A trapped particle with a non-parabolic dispersion

(a) A particle on the line has the energy K + 9x², with ħ = 1 and K = 18p⁶ + 9p³/4, where p is its momentum. Enclose its lowest level, written 9E₀.
(b) As in (a), with K = 18p⁶ + 9p³/2.
(c) As in (a), with K = 18p⁶ + 18p³.

Bounds are rounded outwards (lower ones down, upper ones up). Gaps and percentages come from the rounded numbers as printed.

(a) In momentum space the trap acts as the kinetic energy and K as the potential. Renaming p as x and dividing by 9 gives H = −d²/dx² + V. Here V = 2x⁶ + x³/4.

For real W(x), integrating ‖ψ′ + Wψ‖² by parts gives H = A†A + U, with A = d/dx + W and U = V + W′ − W². As A†A ≥ 0, E₀ ≥ inf U, and a number lies under U if the difference can be written with no negative term.

With W = ax, U = 2x⁶ + x³/4 − a²x² + a, and inf U is largest near a = 1.05. For W = 5x/4,
  W′ = 5/4 and W² = 25x²/16
  U = 2x⁶ + x³/4 − 25x²/16 + 5/4
  U − 605/1024 = 2x⁶ + x³/4 − 25x²/16 + 675/1024 = (x + 3/4)²[2x²(x − 3/4)² + (25/12)(x − 3/4)² + x²/6] + 7x²/128 ≥ 0
so E₀ ≥ 605/1024 > 0.590.

With W = bx³ + ax, U = (2 − b²)x⁶ − 2abx⁴ + x³/4 + (3b − a²)x² + a, and inf U is largest near a = 1.22 and b = 0.818. For W = 3x³/4 + 6x/5,
  W′ = 9x²/4 + 6/5 and W² = 9x⁶/16 + 9x⁴/5 + 36x²/25
  U = 23x⁶/16 − 9x⁴/5 + x³/4 + 81x²/100 + 6/5
  U − 6/5 = 23x⁶/16 − 9x⁴/5 + x³/4 + 81x²/100 = (23/16)x²(x² − 2/3)² + (7/60)x²(x + 15/14)² + 937x²/25200 ≥ 0
so E₀ ≥ 6/5 = 1.2.

Upper bound. The mean energy of any trial state is at least E₀. Take ψ = φ = e^(−x²), so that ψ′/φ = −2x. Averaging over the normalized φ², x is Gaussian with mean 0 and variance 1/4, so ⟨x²⟩ = 1/4, ⟨x³⟩ = 0 and ⟨x⁶⟩ = 15/64. Then
  kinetic = ⟨4x²⟩ = 1
  potential = ⟨2x⁶ + x³/4⟩ = 15/32
and E₀ ≤ 1 + 15/32 = 47/32 < 1.469.

So 1.200 ≤ E₀ ≤ 1.469, a gap of 20% of the zero-point energy (1.37). Numerically (uncertified) E₀ ≈ 1.3595. On the same scale the lower bounds 0.590 and 1.200 miss it by 56% and 12%, and the upper by 8.0%.

(b) Here V = 2x⁶ + x³/2.

With W = ax, U = 2x⁶ + x³/2 − a²x² + a, and inf U is largest near a = 0.995. For W = 2x/3,
  W′ = 2/3 and W² = 4x²/9
  U = 2x⁶ + x³/2 − 4x²/9 + 2/3
  U − 7/16 = 2x⁶ + x³/2 − 4x²/9 + 11/48 = (x − 1/2)²[2x²(x + 1/2)² + (x + 3/4)² + 23/2928] + (121/1098)(x + 39/44)² ≥ 0
so E₀ ≥ 7/16 > 0.43.

With W = bx³ + ax, U = (2 − b²)x⁶ − 2abx⁴ + x³/2 + (3b − a²)x² + a, and inf U is largest near a = 1.16 and b = 0.820. For W = 4x³/5 + 23x/20,
  W′ = 12x²/5 + 23/20 and W² = 16x⁶/25 + 46x⁴/25 + 529x²/400
  U = 34x⁶/25 − 46x⁴/25 + x³/2 + 431x²/400 + 23/20
  U − 23/20 = 34x⁶/25 − 46x⁴/25 + x³/2 + 431x²/400 = (34/25)x²(x² − 3/4)² + (1/5)x²(x + 5/4)² ≥ 0
so E₀ ≥ 23/20 = 1.15.

Upper bound. Take ψ = φ = e^(−x²), so that ψ′/φ = −2x. Averaging over the normalized φ², x is Gaussian with mean 0 and variance 1/4, so ⟨x²⟩ = 1/4, ⟨x³⟩ = 0 and ⟨x⁶⟩ = 15/64. Then
  kinetic = ⟨4x²⟩ = 1
  potential = ⟨2x⁶ + x³/2⟩ = 15/32
and E₀ ≤ 1 + 15/32 = 47/32 < 1.47.

So 1.15 ≤ E₀ ≤ 1.47, a gap of 23% of the zero-point energy (1.39). Numerically (uncertified) E₀ ≈ 1.354. On the same scale the lower bounds 0.43 and 1.15 miss it by 66% and 15%, and the upper by 8.3%.

(c) Here V = 2x⁶ + 2x³.

With W = ax³, U = (2 − a²)x⁶ + 2x³ + 3ax², and inf U is largest near a = 0.321. For W = x³,
  W′ = 3x² and W² = x⁶
  U = x⁶ + 2x³ + 3x²
  U = x²(x + 3/4)²[(x − 3/4)² + 71/64] + (1/64)x²(x + 43/4)² + 65x²/256 ≥ 0
so E₀ ≥ 0.

With W = bx³ + ax, U = (2 − b²)x⁶ − 2abx⁴ + 2x³ + (3b − a²)x² + a, and inf U is largest near a = 0.744 and b = 0.879. For W = 9x³/10 + 7x/10,
  W′ = 27x²/10 + 7/10 and W² = 81x⁶/100 + 63x⁴/50 + 49x²/100
  U = 119x⁶/100 − 63x⁴/50 + 2x³ + 221x²/100 + 7/10
  U − 7/10 = 119x⁶/100 − 63x⁴/50 + 2x³ + 221x²/100 = x²(x + 1)²[(119/100)(x − 1)² + 178/175] + (18/175)x²(x − 1/6)² ≥ 0
so E₀ ≥ 7/10 = 0.7.

Upper bound. Take ψ = φ = e^(−(x + 1/6)²), so that ψ′/φ = −2x − 1/3. Averaging over the normalized φ², x is Gaussian with mean −1/6 and variance 1/4, so ⟨x⟩ = −1/6, ⟨x²⟩ = 5/18, ⟨x³⟩ = −7/54 and ⟨x⁶⟩ = 3679/11664. Then
  kinetic = ⟨4x² + 4x/3 + 1/9⟩ = 10/9 − 2/9 + 1/9 = 1
  potential = ⟨2x⁶ + 2x³⟩ = 3679/5832 − 7/27 = 2167/5832
and E₀ ≤ 1 + 2167/5832 = 7999/5832 < 1.38.

So 0.70 ≤ E₀ ≤ 1.38, a gap of 39% of the zero-point energy (1.73). Numerically (uncertified) E₀ ≈ 1.231. On the same scale the lower bounds 0.00 and 0.70 miss it by 71% and 31%, and the upper by 8.6%.